Temple–Kato bounds from the top down for a linear rotor in an axial field

(a) A linear rotor has H = L² + V with V = −4 cos θ + (1/4) cos²θ − (1/4) cos³θ, in units of its rotational constant. E₀ < E₁ < … are its levels with L_z = 2. Starting from a crude lower bound on E₂, enclose E₁ and then E₀.
(b) As in (a), with V = −4 cos θ + (1/4) cos²θ − cos³θ.

Bounds are rounded outwards (lower ones down, upper ones up), and energy variances are rounded up. Gaps and percentages come from the rounded numbers as printed.

(a) Writing ψ = f(θ) sin²θ e^(2iϕ) turns H into −∇² + V on f, where ∇²f = f″ + 5f′ cot θ, with weight sin⁵θ, and V gains the constant 6. With c = cos θ ∈ [−1, 1] and the constant 6 included, V = −c³/4 + c²/4 − 4c + 6.

Without V, level n is n(n + 5). Since
  V − 2 = −c³/4 + c²/4 − 4c + 4 = (1 − c)(c²/4 + 4) ≥ 0
min–max gives E₂ ≥ 14 + 2 = 16.

Write η for a state's mean energy and σ² for its variance. For χ = −1/6 + c + c²/2, (H − 12)χ = −c⁵/8 − c⁴/8 − 41c³/24 − c²/24 + 2c/3. Averaging over the normalized measure, ⟨cⁿ⁺²⟩/⟨cⁿ⟩ = (n + 1)/(n + 7) and odd moments vanish, so ⟨c²⟩ = 1/7, ⟨c⁴⟩ = 1/21, ⟨c⁶⟩ = 5/231, ⟨c⁸⟩ = 5/429 and ⟨c¹⁰⟩ = 1/143. Then
  ‖χ‖² = ⟨c⁴/4 + c³ + 5c²/6 − c/3 + 1/36⟩ = 1/84 + 5/42 + 1/36 = 10/63
  (χ, (H − 12)χ) = ⟨−c⁷/16 − 3c⁶/16 − 23c⁵/24 − 41c⁴/24 + 83c³/144 + 97c²/144 − c/9⟩ = −5/1232 − 41/504 + 97/1008 = 5/462
  ‖(H − 12)χ‖² = ⟨c¹⁰/64 + c⁹/32 + 85c⁸/192 + 7c⁷/16 + 1591c⁶/576 − 7c⁵/288 − 437c⁴/192 − c³/18 + 4c²/9⟩ = 1/9152 + 425/82368 + 7955/133056 − 437/4032 + 4/63 = 545/27027
so η₁ = 12 + (5/462)/(10/63) = 531/44 and σ₁² = (545/27027)/(10/63) − (3/44)² < 0.123. As (H − E₁)(H − 16) ≥ 0, E₁ ≥ 531/44 − 0.123/(16 − 531/44) > 12.0368.

Now E₁ ≥ 12 serves in Temple's inequality for the lowest level. For f = 1 + c/2, (H − 6)f = −c⁴/8 − c³/8 − 7c²/4 − c. With the same moments,
  ‖f‖² = ⟨c²/4 + c + 1⟩ = 1/28 + 1 = 29/28
  (f, (H − 6)f) = ⟨−c⁵/16 − 3c⁴/16 − c³ − 9c²/4 − c⟩ = −1/112 − 9/28 = −37/112
  ‖(H − 6)f‖² = ⟨c⁸/64 + c⁷/32 + 29c⁶/64 + 11c⁵/16 + 53c⁴/16 + 7c³/2 + c²⟩ = 5/27456 + 145/14784 + 53/336 + 1/7 = 14923/48048
so η = 6 + (−37/112)/(29/28) = 659/116 and σ² = (14923/48048)/(29/28) − (37/116)² < 0.199. Thus E₀ ≥ 659/116 − 0.199/(12 − 659/116) > 5.6495.

Since E₀ ≤ 659/116, also (H − 659/116)(H − E₁) ≥ 0, and χ gives Kato's E₁ ≤ 531/44 + 0.123/(531/44 − 659/116) < 12.0875.

So 5.6495 ≤ E₀ ≤ 5.6811, a gap of 0.33% of the height above the bottom of the well (9.65). Numerically (uncertified) E₀ ≈ 5.65405. On the same scale the lower bound misses it by 0.047%, and the upper by 0.28%. The interval 12.0368 ≤ E₁ ≤ 12.0875, around the numerical 12.06043, is 0.79% of the numerical spacing.

(b) With c = cos θ ∈ [−1, 1] and the constant 6 included, V = −c³ + c²/4 − 4c + 6.

Without V, level n is n(n + 5). Since
  V − 5/4 = −c³ + c²/4 − 4c + 19/4 = (1 − c)[(c + 3/8)² + 295/64] ≥ 0
min–max gives E₂ ≥ 14 + 5/4 = 61/4.

For χ = −1/6 + c + c²/2, (H − 12)χ = −c⁵/2 − 7c⁴/8 − 19c³/12 − c²/24 + 2c/3. Averaging over the normalized measure, ⟨cⁿ⁺²⟩/⟨cⁿ⟩ = (n + 1)/(n + 7) and odd moments vanish, so ⟨c²⟩ = 1/7, ⟨c⁴⟩ = 1/21, ⟨c⁶⟩ = 5/231, ⟨c⁸⟩ = 5/429 and ⟨c¹⁰⟩ = 1/143. Then
  ‖χ‖² = ⟨c⁴/4 + c³ + 5c²/6 − c/3 + 1/36⟩ = 1/84 + 5/42 + 1/36 = 10/63
  (χ, (H − 12)χ) = ⟨−c⁷/4 − 15c⁶/16 − 19c⁵/12 − 35c⁴/24 + 5c³/9 + 97c²/144 − c/9⟩ = −25/1232 − 5/72 + 97/1008 = 1/154
  ‖(H − 12)χ‖² = ⟨c¹⁰/4 + 7c⁹/8 + 451c⁸/192 + 45c⁷/16 + 551c⁶/288 − 149c⁵/144 − 135c⁴/64 − c³/18 + 4c²/9⟩ = 1/572 + 205/7488 + 2755/66528 − 45/448 + 4/63 = 7261/216216
so η₁ = 12 + (1/154)/(10/63) = 2649/220 and σ₁² = (7261/216216)/(10/63) − (9/220)² < 0.21. As (H − E₁)(H − 61/4) ≥ 0, E₁ ≥ 2649/220 − 0.21/(61/4 − 2649/220) > 11.9754.

Now E₁ ≥ 47/4 serves in Temple's inequality for the lowest level. For f = 1 + 3c/4 + c²/4, (H − 6)f = −c⁵/4 − 11c⁴/16 − 29c³/16 + 3c²/4 + c/2 − 1/2. With the same moments,
  ‖f‖² = ⟨c⁴/16 + 3c³/8 + 17c²/16 + 3c/2 + 1⟩ = 1/336 + 17/112 + 1 = 97/84
  (f, (H − 6)f) = ⟨−c⁷/16 − 23c⁶/64 − 39c⁵/32 − 119c⁴/64 − 9c³/8 + c² + c/8 − 1/2⟩ = −115/14784 − 17/192 + 1/7 − 1/2 = −419/924
  ‖(H − 6)f‖² = ⟨c¹⁰/16 + 11c⁹/32 + 353c⁸/256 + 271c⁷/128 + 513c⁶/256 − 101c⁵/32 − 9c⁴/16 + 41c³/16 − c²/2 − c/2 + 1/4⟩ = 1/2288 + 1765/109824 + 855/19712 − 3/112 − 1/14 + 1/4 = 40681/192192
so η = 6 + (−419/924)/(97/84) = 5983/1067 and σ² = (40681/192192)/(97/84) − (419/1067)² < 0.0291. Thus E₀ ≥ 5983/1067 − 0.0291/(47/4 − 5983/1067) > 5.6025.

Since E₀ ≤ 5983/1067, also (H − 5983/1067)(H − E₁) ≥ 0, and χ gives Kato's E₁ ≤ 2649/220 + 0.21/(2649/220 − 5983/1067) < 12.0736.

So 5.6025 ≤ E₀ ≤ 5.6074, a gap of 0.047% of the height above the bottom of the well (10.4). Numerically (uncertified) E₀ ≈ 5.60557. On the same scale the lower bound misses it by 0.030%, and the upper by 0.018%. The interval 11.9754 ≤ E₁ ≤ 12.0736, around the numerical 12.02574, is 1.5% of the numerical spacing.